A particle in a polyomino of 13 squares

· A B C D E
F G H I J ·
K L M · · ·

A to M are unit squares. Bound the lowest eigenvalue λ of the continuum −∇² in the lettered region, with ψ = 0 on its walls. How is the kinetic energy shared between the directions?

Bounds, including the ranges in percent, are rounded outwards (lower ones down, upper ones up). Gaps and those ranges come from the printed bounds.

Enlarging the region lowers λ, so the enclosing 6×3 box gives λ ≥ π²(1/36 + 1/9) ≥ 1.370. Rounding it into a disc of the same area 13 also lowers it (Faber–Krahn), so λ ≥ 2.4048²π/13 ≥ 1.397. Along a wall-to-wall chord of length ℓ, the kinetic energy is at least π²/ℓ² per unit probability. Summed over the axis-parallel chords through a point, 1/ℓ² is 1/25 + 1/9 = 34/225 in A, B, G and H; 1/9 + 1/9 = 2/9 in L and M; 1/25 + 1/4 = 29/100 in C, D, F, I and J; 1/9 + 1/4 = 13/36 in K; 1/25 + 1 = 26/25 in E. So λ ≥ 34π²/225 ≥ 1.491.

The inscribed 4×2 rectangle ABCDGHIJ gives λ ≤ 5π²/16 ≤ 3.085. A better trial state mixes the normalized ground states of three rectangles, each extended by zero: u₁ on ABCDGHIJ (4×2, level 3.085), u₂ on ABGHLM (2×3, level 3.565) and u₃ on FGHKLM (3×2, level 3.565). Where they overlap, (∫uᵢuⱼ, ∫∇uᵢ·∇uⱼ) is (0.486, 0.834) for u₁u₂; (0.140, −0.385) for u₁u₃; (0.656, 1.44) for u₂u₃. These are rounded to the safe side, and ψ = 10u₁ + 4u₂ + 7u₃ has ∫ψ² ≥ 260.216 and ∫|∇ψ|² ≤ 633.685, so λ ≤ 2.436.

Hersch's method gives each shared edge its own number p, and adds p∫ψ² over that edge to the energy on one side and −p∫ψ² on the other, which changes nothing in total. Each square then separates into intervals with these Robin coefficients at their ends (∞ at walls), and λ is at least the lowest square's level. The table gives each interval's two coefficients and its ground state, with rounded constants and coordinates measured within the square, and adds up the exact levels, each rounded down.

square | x ends: ground state | y ends: ground state | level ≥
A | (∞, −0.22): sin(1.42x) | (−0.97, ∞): sin(0.299(1−y)) | 2.007 + 0.089 = 2.096
B | (0.22, 0.42): cos(0.774x − 0.28) | (−0.45, ∞): sin(1.22(1−y)) | 0.599 + 1.479 = 2.078
C | (−0.42, 1.06): sin(0.400(1−x) + 0.36) | (−0.26, ∞): sin(1.39(1−y)) | 0.160 + 1.918 = 2.078
D | (−1.06, 2.81): sinh(0.889(1−x) + 0.33) | (0.21, ∞): sin(1.69(1−y)) | −0.791 + 2.870 = 2.079
E | (−2.81, ∞): sinh(2.79(1−x)) | (∞, ∞): sin(πy) | −7.778 + 9.869 = 2.091
F | (∞, −1.36): sinh(1.08x) | (0.44, ∞): sin(1.81(1−y)) | −1.161 + 3.273 = 2.112
G | (1.36, −0.07): sin(0.906x + 0.59) | (0.49, 0.97): cos(1.12y − 0.41) | 0.820 + 1.262 = 2.082
H | (0.07, 0.94): cos(0.891x − 0.078) | (1.08, 0.45): cos(1.14y − 0.76) | 0.793 + 1.292 = 2.085
I | (−0.94, 0.98): sinh(0.933(1−x) + 1.9) | (∞, 0.26): sin(1.72y) | −0.871 + 2.961 = 2.090
J | (−0.98, ∞): sin(0.244(1−x)) | (∞, −0.21): sin(1.42y) | 0.059 + 2.028 = 2.087
K | (∞, −0.8): sin(0.759x) | (∞, −0.44): sin(1.23y) | 0.576 + 1.503 = 2.079
L | (0.8, 0.06): cos(0.835x − 0.76) | (∞, −0.49): sin(1.18y) | 0.697 + 1.382 = 2.079
M | (−0.06, ∞): sin(1.53(1−x)) | (∞, −1.08): sinh(0.494y) | 2.345 − 0.244 = 2.101

Hence λ ≥ 2.078, set by B and C. Subdividing tightens this. Each row below uses the optimal p on its grid for the lower bound, and Rayleigh–Ritz with piecewise biquadratic functions for the upper one. Graded parts grow as 1:3:5:… from both ends.

parts per side | numbers p | functions | lower | upper | gap/upper | time
1 | 17 | 35 | 2.085 | 2.263 | 7.9% | 6 ms
2 equal | 86 | 173 | 2.154 | 2.244 | 4.0% | 10 ms
4 equal | 380 | 761 | 2.195 | 2.237 | 1.9% | 40 ms
8 equal | 1592 | 3185 | 2.216 | 2.234 | 0.81% | 0.1 s
8 graded | 1592 | 3185 | 2.2224 | 2.2323 | 0.44% | 0.2 s
16 graded | 6512 | 13025 | 2.2291 | 2.2320 | 0.13% | 0.8 s

The certificate's 2.078 closes 79% of the gap between the chords' 1.491 and the upper bound 2.2320.

Let T be the ground state's kinetic energy along the x axis. Multiplying that term by t is the same as dividing lengths along the axis by √t, and the new level is at most 2.2320 + (t − 1)T.

t | lower | upper | hence
0.25 | 1.5076 | 1.5095 | T ≤ 0.966
0.64 | 1.9280 | 1.9317 | T ≤ 0.845
0.81 | 2.0761 | 2.0804 | T ≤ 0.821
1.21 | 2.3818 | 2.3871 | T ≥ 0.713
1.44 | 2.5402 | 2.5460 | T ≥ 0.700
4 | 3.9970 | 4.0069 | T ≥ 0.588

With 2.2291 ≤ λ ≤ 2.2320, T is 31% to 37% of λ along x (the best trial state has 34.3%).